Grand potential of free fermions on the edge-decorated honeycomb lattice with two types of bond at T = 1/4

The infinite edge-decorated honeycomb lattice has sites A to E in each cell (r₁,r₂). With a bare letter meaning cell 0, the bonds of type 1 are the translates of A–B, A–C, B–D(−1,0) and C–D; those of type 2 are the translates of A–E(0,−1) and D–E. Spinless fermions hop with the one-particle matrix h, whose elements are −2 on type 1 and −1 on type 2, with site energies 0 on A, B, C, D and 2 on E measured from the chemical potential. With Boltzmann's constant 1, bound W = 1/5 − T ln 2 − Ω, where Ω is the grand potential per site.

Bounds are rounded outwards (lower ones down, upper ones up), and the gaps between them come from the printed numbers.

Over h's eigenvalues ε, Ω = ⟨ε⟩/2 − T⟨ln 2cosh(ε/2T)⟩. So W is the mean of g(x) = (1/4) ln cosh(2√x) over the spectrum of x = h². As a sum of T ln(1 + x/ν²) over Matsubara frequencies ν, g has derivatives of alternating sign. The largest absolute row sum of h is 5, so x ≤ 25.

Summing the squares in a row of hᵏ gives the diagonal of h²ᵏ.
At A and D, h²: 2×2² + 1² = 9; h⁴: 9² + 2×4² + 2² + 1² = 118; h⁶: 2×26² + 14² + 2×8² + 2×4² + 4×2² = 1724; h⁸: 118² + 2×72² + 32² + 22² + 2×16² + 2×8² + 8×4² = 26568.
At B and C, h²: 2×2² = 8; h⁴: 8² + 2×4² + 2×2² = 104; h⁶: 2×26² + 2×8² + 2×4² + 2×2² = 1520; h⁸: 104² + 2×68² + 2×36² + 2×16² + 2×8² + 8×4² = 23424.
At E, h²: 2² + 2×1² = 6; h⁴: 6² + 6×2² = 60; h⁶: 16² + 2×14² + 8×4² = 776; h⁸: 60² + 4×36² + 2×32² + 8×8² + 4×4² = 11408.

For k = 0, 1, …, the moments mₖ = ⟨xᵏ⟩ begin 1, 8, 504/5, 7264/5, 111392/5, 354176, 28846464/5, 478531072/5. The means of (25 − x)xᵏ begin 17, 496/5, 5336/5, 70208/5, 202784, 15425536/5.

A Gauss, Radau or Lobatto rule replaces the spectrum by a few weighted nodes with the same moments up to order K, fixing none, one or both ends of x's range as nodes. The others are the roots of a polynomial that is orthogonal under the weight which vanishes at those ends. The rule integrates a Hermite interpolant of g, whose remainder has one sign, so rules with a node at 0 give lower bounds and the others upper bounds.
K = 1: Lobatto gives (17/25) g(0) + (8/25) g(25), so W ≥ 0.744.
   Gauss gives g(8), so W ≤ 1.241.
K = 2: Radau gives (23/63) g(0) + (40/63) g(63/5), so W ≥ 1.016.
   Radau gives 0.8870 g(496/85) + (184/1629) g(25) ≈ 0.918 + 0.263, so W ≤ 1.181.
K = 3: Lobatto gives 0.3112 g(0) + 0.64745 g(667/62) + 0.04139 g(25) ≈ 0 + 0.9496 + 0.0963, so W ≥ 1.045.
   Gauss, from the roots of 115x² − 2020x + 4568, gives 0.5640 g(2.666) + 0.4360 g(14.90) ≈ 0.363 + 0.766, so W ≤ 1.129.
K = 4: Radau, from the roots of 571x² − 12416x + 52748, gives 0.2081 g(0) + 0.45594 g(5.7903) + 0.3360 g(15.95) ≈ 0 + 0.4696 + 0.6127, so W ≥ 1.082.
   Radau, from the roots of 25943x² − 415128x + 793784, gives 0.5129 g(2.220) + 0.4738 g(13.78) + 0.01325 g(25) ≈ 0.294 + 0.797 + 0.031, so W ≤ 1.122.
K = 5: Lobatto, from the roots of 99223x² − 2004288x + 7517404, gives 0.18550 g(0) + 0.433787 g(4.9769) + 0.376066 g(15.223) + 0.00465014 g(25) ≈ 0 + 0.409 + 0.668 + 0.011, so W ≥ 1.088.
   Gauss, from the roots of 13721x³ − 369416x² + 2515748x − 2822720, gives 0.3884 g(1.392) + 0.3505 g(8.874) + 0.2611 g(16.66) ≈ 0.163 + 0.461 + 0.488, so W ≤ 1.112.
K = 6: Radau, from the roots of 8821x³ − 281086x² + 2565268x − 5841880, gives 0.14346 g(0) + 0.3614 g(3.424) + 0.29456 g(11.255) + 0.20059 g(17.187) ≈ 0 + 0.2718 + 0.4431 + 0.3810, so W ≥ 1.095.
   Radau, from the roots of 2905107x³ − 72933512x² + 448134156x − 436036160, gives 0.3546 g(1.194) + 0.3413 g(7.805) + 0.30240 g(16.107) + 0.001690 g(25) ≈ 0.1334 + 0.4176 + 0.5544 + 0.0039, so W ≤ 1.110.

Gaps are relative to the last row's midpoint, W ≈ 1.10, and some odd K are skipped.
K | W ≥ | W ≤ | gap/W
6 | 1.095 | 1.110 | 1.4%
7 | 1.0977 | 1.1063 | 0.78%
8 | 1.1004 | 1.1056 | 0.47%
10 | 1.1017 | 1.1039 | 0.20%
12 | 1.10234 | 1.10320 | 0.078%
14 | 1.10256 | 1.10293 | 0.034%
16 | 1.10266 | 1.10283 | 0.015%
18 | 1.102699 | 1.102771 | 0.0065%
20 | 1.102715 | 1.102748 | 0.0030%
These rules and 20 exact moments took 0.2 s. The high-temperature series begins 4 − 168/5 + 116224/225 − 15149312/1575 ≈ −9132, with growing terms. Over a range of T, K = 8 gives:
T | W ≥ | W ≤
1 | 0.716570 | 0.716575
1/2 | 0.95294 | 0.95345
1/4 | 1.1004 | 1.1056
1/8 | 1.177 | 1.191
1/16 | 1.216 | 1.234

The derivatives of ½√x tanh(√x/2T) and of √x alternate too. At K = 20, the first gives the energy −1.06187 ≤ ⟨H − μN⟩ ≤ −1.06163 per site, hence for the entropy s = (⟨H − μN⟩ − Ω)/T, 0.0565 ≤ s ≤ 0.0577. The second gives −1.0706 ≤ Ω ≤ −1.0667 at T = 0.